Bosons with attraction between neighbours on the sodalite net at filling 1/2

Each site of the infinite sodalite net (the corners and edges of space-filling truncated octahedra) holds any number of bosons, n = b†b. A site has 4 neighbours.
H = −Σ_⟨ij⟩ K_ij − (1/8) Σ_⟨ij⟩ n_i n_j + Σ u_i, with K_ij = b_i†b_j + h.c. and u = (3/2)n(n − 1).
Bound e, the lowest energy per site at mean density ⟨n⟩ = 1/2.

Bounds and percentage ranges are rounded outwards (lower ends down, upper ends up). Gaps and other percentages come from the printed numbers.

Anderson's bound writes H as a sum of overlapping cluster Hamiltonians h, each at least its lowest level. A chemical potential handles the density: replacing u by v = u + 3n shifts e by 1.5. Each h conserves N = Σ n, so small N can be diagonalized (levels at or near the minimum are rounded down, to certified floors). For the tail of large N, h is bounded by a sum of one-site floors, since ±K_ij ≤ n_i + n_j, and 2n_i n_j ≤ n_i² + n_j².
A bond has h = −K₁₂ − (1/8)n₁n₂ + ¼(v₁ + v₂). On |1, 1⟩, |2, 0⟩ (symmetrized) it is [11/8, −2; −2, 9/4]. For N = 0…3 the lowest levels are 0, −0.2501, −0.235, 0.072. For whole n the floor is 0.3125n² − 0.625n ≥ 0.6n − 1.2 on each end, so h ≥ 0.6N − 2.4, which is at least 0 from N = 4 on. So e ≥ −1.5 + 2 × (−0.2501) ≥ −2.001.

For the star of bonds around a site, let h be 0.54u + 1.63n at the centre, plus the mean of 0.46u + 1.61n − 2K − 0.25n n_centre over its 4 neighbours. For N = 0…5 the lowest levels are 0, −0.157, −0.2311, −0.2307, −0.159, −0.015, and none is below 0.201 from there to N = 9. For whole n the floor is 0.685n² − 1.18n ≥ 0.3n − 0.795 on the centre and 0.14125n² − 0.27n ≥ 0.3n − 0.575 on each of 4 tips, so h ≥ 0.3N − 3.095, which is at least −0.095 from N = 10 on. The stars add up to H with u replaced by u + 3.24n, so e ≥ −1.62 − 0.2311 ≥ −1.852.

Trial states bound e from above. The best Gutzwiller product of one-site states that was found has probabilities P(0), P(1), … ≈ 0.569, 0.366, 0.061, 0.004, <0.001, … with |⟨b⟩| = 0.70. From its unrounded amplitudes, on-site energy 0.2205, neighbours' interaction −0.0625 and hopping −1.936 give e ≤ −1.778. Products of clusters of 2 sites, holding 1/4 of the bonds, give −1.780. Those of 4 sites, holding 1/2 of the bonds, give −1.782.

In the table, a cluster's bonds first have equal weights within a class, each with its share of its ends. Then each u, n, K_ij and n_i n_j gets its own weight. The chemical potential is optimized for every entry. Sectors up to the listed N are certified one by one, on symmetric states, which hold the lowest level by Perron–Frobenius. A double star is a bond and every bond that touches it. 'With all neighbours' adds every adjacent site, and all bonds among them. Gaps from the reweighted bounds to −1.782 are relative to T = 1.93, the size of the hopping energy in the cluster product.
clusters | sites | N ≤ | states in the largest sector | e ≥ (equal) | e ≥ (reweighted) | gap | seconds
bonds | 2 | 24 | 13 | −2.001 | −2.001 | 11% | 0.1
4-rings | 4 | 8 | 29 | −1.884 | −1.884 | 5.3% | 0.04
stars | 5 | 10 | 94 | −1.852 | −1.851 | 3.6% | 0.2
double stars | 8 | 15 | 6149 | −1.836 | −1.831 | 2.5% | 2
bonds with all neighbours | 8 | 15 | 29832 | −1.835 | −1.831 | 2.5% | 9

Once averaged over the lattice's symmetries, a state has the same ⟨n⟩, ⟨u⟩ and ⟨K⟩ throughout each class, and reweighting exploits that. The optimum of the equally weighted bonds with all neighbours has these uncertified averages:
part | averages | its best share of the class's u or K
α: 2 sites of degree 4 | ⟨n⟩ = 0.50, ⟨u⟩ = 0.169 | 0.72
β: 4 sites of degree 1 | ⟨n⟩ = 0.50, ⟨u⟩ = 0.151 | 0.16
γ: 2 sites of degree 2 | ⟨n⟩ = 0.50, ⟨u⟩ = 0.161 | 0.12
1 bond α–α | ⟨K⟩ = 0.96 | 0.41
4 bonds α–β | ⟨K⟩ = 0.98 | 0.36
2 bonds α–γ | ⟨K⟩ = 0.97 | 0.21
1 bond γ–γ | ⟨K⟩ = 0.98 | 0.02
After reweighting, ⟨u⟩ = 0.168 on sites and ⟨K⟩ = 0.98 on bonds. Leaving the weights of n, of u or of the bonds unoptimized gives −1.832, −1.833 or −1.834. With all weights free, also making equivalent sites agree on every P(n) up to n = 4 adds nothing visible. At the reweighted optimum (−1.831) the 8-site cluster has N = 4, and P(n) ≈ 0.554, 0.393, 0.051, 0.002, <0.001, … on a site of degree 4, against 0.567, 0.370, 0.059, 0.004, <0.001, … in the cluster product. Thus −1.831 ≤ e ≤ −1.782, and the Gutzwiller bound is too high by 0.20% to 2.8% of T.

With the hopping scaled by s, using reweighted double stars:
s | e ≥ | Gutzwiller e ≤ | its largest |⟨b⟩|
1/4 | −0.423 | −0.395 | 0.63
1/2 | −0.872 | −0.830 | 0.68
3/4 | −1.347 | −1.297 | 0.69
5/4 | −2.321 | −2.264 | 0.70
3/2 | −2.814 | −2.754 | 0.70
2 | −3.804 | −3.741 | 0.70
As e is concave in s, the true hopping energy at s = 1 is at least (−3.804 + 1.782)/1 = −2.022 and at most (−1.782 + 0.872)/0.5 = −1.82.